3-state Potts model on the hexagonal lattice of chains, with J₁, J₂ and J₃

The infinite hexagonal lattice of chains consists of the integer points (x, y, z), with metric R² = 3x² + 3xy + 3y² + 2z². Each site has one of 3 colours s, and H = Σ J δ(sᵢ, sⱼ), counting each pair once, with couplings labelled by symmetry class.

class | R² | example | pairs per site
1 | 2 | (0,0,0) to (0,0,1) | 1
2 | 3 | (0,0,0) to (1,0,0) | 3
3 | 5 | (0,0,0) to (1,0,1) | 6

Bound the ground-state energy per site, E₀, for (J₁, J₂, J₃) = (4, 1, −2), (4, 1, 4), (5, 3, 3) and (12, 4, 3).

With spatial averages P = ⟨δ(sᵢ, sⱼ)⟩, the energy per site is E = J₁P₁ + 3J₂P₂ + 6J₃P₃. An inequality that holds in every state of a small cluster can be averaged over all the cluster's symmetry images. That makes it a linear constraint on these moments in any configuration, periodic or not. Below, a, b, c, … are the values on a cluster's sites, in order, and brackets give the classes of their pairs. Each step adds a constraint that the last optimum violates, and minimizes E again. The steps were picked from a wider search, with the final certificate known.

For (4, 1, −2), E = 4P₁ + 3P₂ − 12P₃. Term by term, E ≥ −12 at the moments (P₁, P₂, P₃) = (0, 0, 1).
On the triangle a (0,0,0), b (0,1,0), c (1,0,1) [ab in class 2; ac, bc in 3], weights 1, 1, −1 give ⟨Σ N²⟩ = 3 + 2P₂ − 4P₃ ≥ 1, or L₁ = 1 + P₂ − 2P₃ ≥ 0. Here N is the total weight of the sites of one colour, and 3 integers with a given sum have the least Σ N² when as equal as possible. It was −1 at the last optimum; now linear programming gives E ≥ −9 at (0, 1, 1).
On the right triangle a (0,0,0), b (1,0,0), c (0,0,1) [ac in 1; ab in 2; bc in 3], weights 1, −1, 1 give ⟨Σ N²⟩ = 3 + 2P₁ − 2P₂ − 2P₃ ≥ 1, or L₂ = 1 + P₁ − P₂ − P₃ ≥ 0. It was −1; now E ≥ −7 at (0, 1/3, 2/3).
The certificate is E + 7 = 5L₁ + 2L₂ + 2P₁, in which no term is negative. From above, a search of periodic cells suggests colour 1 where y + z ≡ 0 mod 2; otherwise colour 2 (2-site cell). Per cell 0 of 2, 2 of 6 and 8 of 12 pairs are alike, which matches the optimum, so E₀ = −7.
Relative to the ordering energy (a uniformly random configuration’s energy minus this one’s), −5/3 + 7 = 16/3, the gap went 94%, 38%, 0, and dropping one constraint reopens it to 94% (L₁) or 38% (L₂). For general couplings the multipliers are J₂ − 2J₃ on L₁, −2J₂ − 2J₃ on L₂ and J₁ + 2J₂ + 2J₃ on P₁. Varying J₂ alone, the proof holds for 0 ≤ J₂ ≤ 2. Below 0 the structure is beaten by colour 1 everywhere, with moments (1, 1, 1). Above 2 it is beaten by colour 1 where x − y − z ≡ 0 mod 3; colour 2 for 1; otherwise colour 3 (3-site cell), with moments (0, 0, 1/2).

For (4, 1, 4), E = 4P₁ + 3P₂ + 24P₃. With L₁ and L₂, E ≥ 0 at (0, 0, 0).
On the tetrahedron a (0,0,0), b (0,1,0), c (0,0,1), d (1,0,1) [ac in 1; ab, cd in 2; ad, bc, bd in 3], unit weights give ⟨Σ N²⟩ = 4 + 2P₁ + 4P₂ + 6P₃ ≥ 4+1+1, or L₃ = −1 + P₁ + 2P₂ + 3P₃ ≥ 0. It was −1; now E ≥ 3/2 at (0, 1/2, 0).
On a (0,0,0), b (1,0,0), c (0,1,0), d (0,0,1), e (1,0,1), with [ab] for δ(a, b), add these lines, whose means follow the arrows:
  2([ad] + [be]) → 4P₁
  2[de] + [ab] + [ac] + [bc] → 5P₂
  2([ae] + [bd] + [cd] + [ce]) → 8P₃
Over 3⁵ states the least sum is 3, so L₄ = −3 + 4P₁ + 5P₂ + 8P₃ ≥ 0. It was −1/2; now E ≥ 9/5 at (0, 3/5, 0).
On a (0,0,0), b (1,0,0), c (0,1,0), d (0,0,1), e (1,0,1), f (0,1,1), add:
  2([ad] + [be] + [cf]) → 6P₁
  [ab] + [ac] + [bc] + [de] + [df] + [ef] → 6P₂
  2([ae] + [af] + [bd] + [bf] + [cd] + [ce]) → 12P₃
Over 3⁶ states the least sum is 4, so L₅ = −2 + 3P₁ + 3P₂ + 6P₃ ≥ 0. It was −1/5; now E ≥ 2 at (0, 2/3, 0).
The certificate is E − 2 = L₅ + P₁ + 18P₃. Take colour 1 where 2y + z ≡ 0 mod 4; colour 2 for 2; otherwise colour 3 (4-site cell). Per cell 0 of 4, 8 of 12 and 0 of 24 pairs are alike, which matches the optimum, so E₀ = 2.
Relative to the ordering energy, 31/3 − 2 = 25/3, the gap went 24%, 6.0%, 2.4%, 0, and dropping one constraint reopens it to 2.4% (L₅). The simpler choice of colour 1 where z ≡ 0 mod 2; otherwise colour 2 (2-site cell) has moments (0, 1, 0), so the certificate's nonzero term is L₅ = 1, and it lies 1 above the lower bound.

For (5, 3, 3), E = 5P₁ + 9P₂ + 18P₃. With L₁ to L₅, E ≥ 14/3 at (1/3, 1/3, 0).
The certificate is E − 14/3 = (11/3)L₃ + (1/3)L₄ + (13/3)P₃. Take colour 1 where 2x − 2y + 3z ≡ 0, 2 mod 6; colour 2 for 1, 4; otherwise colour 3 (6-site cell). Per cell 2 of 6, 6 of 18 and 0 of 36 pairs are alike, which matches the optimum, so E₀ = 14/3.
Relative to the ordering energy, 32/3 − 14/3 = 6, dropping one constraint reopens the gap to 15% (L₃). Dropping just L₄ costs nothing. For general couplings the multipliers are (12J₂ − 5J₁)/3 on L₃, (2J₁ − 3J₂)/3 on L₄ and (18J₃ − J₁ − 12J₂)/3 on P₃. Varying J₃ alone, the proof holds for J₃ ≥ 41/18.

For (12, 4, 3), E = 12P₁ + 12P₂ + 18P₃. With L₁ to L₅, E ≥ 27/4 at (0, 0, 3/8).
On the rectangle a (0,0,0), b (1,0,0), c (0,0,1), d (1,0,1) [ac, bd in 1; ab, cd in 2; ad, bc in 3], unit weights give ⟨Σ N²⟩ = 4 + 4P₁ + 4P₂ + 4P₃ ≥ 4+1+1, or L₆ = −1 + 2P₁ + 2P₂ + 2P₃ ≥ 0. It was −1/4; now E ≥ 7 at (0, 1/3, 1/6).
The certificate is E − 7 = 2L₄ + L₆ + 2P₁. Take colour 1 where 2x − 2y + 3z ≡ 0, 2 mod 6; colour 2 for 1, 3; otherwise colour 3 (6-site cell). Per cell 0 of 6, 6 of 18 and 6 of 36 pairs are alike, which matches the optimum, so E₀ = 7.
Relative to the ordering energy, 14 − 7 = 7, the gap went 3.6%, 0, and dropping one constraint reopens it to 3.6% (L₆). Dropping just L₄ costs nothing. As P₂ = 1/3 − (1/3)L₄ + (4/3)L₆ − (4/3)P₁, any configuration within ε of E₀ has 1/3 − (2/3)ε ≤ P₂ ≤ 1/3 + (4/3)ε.

The searches whose results were kept took 0.4 s.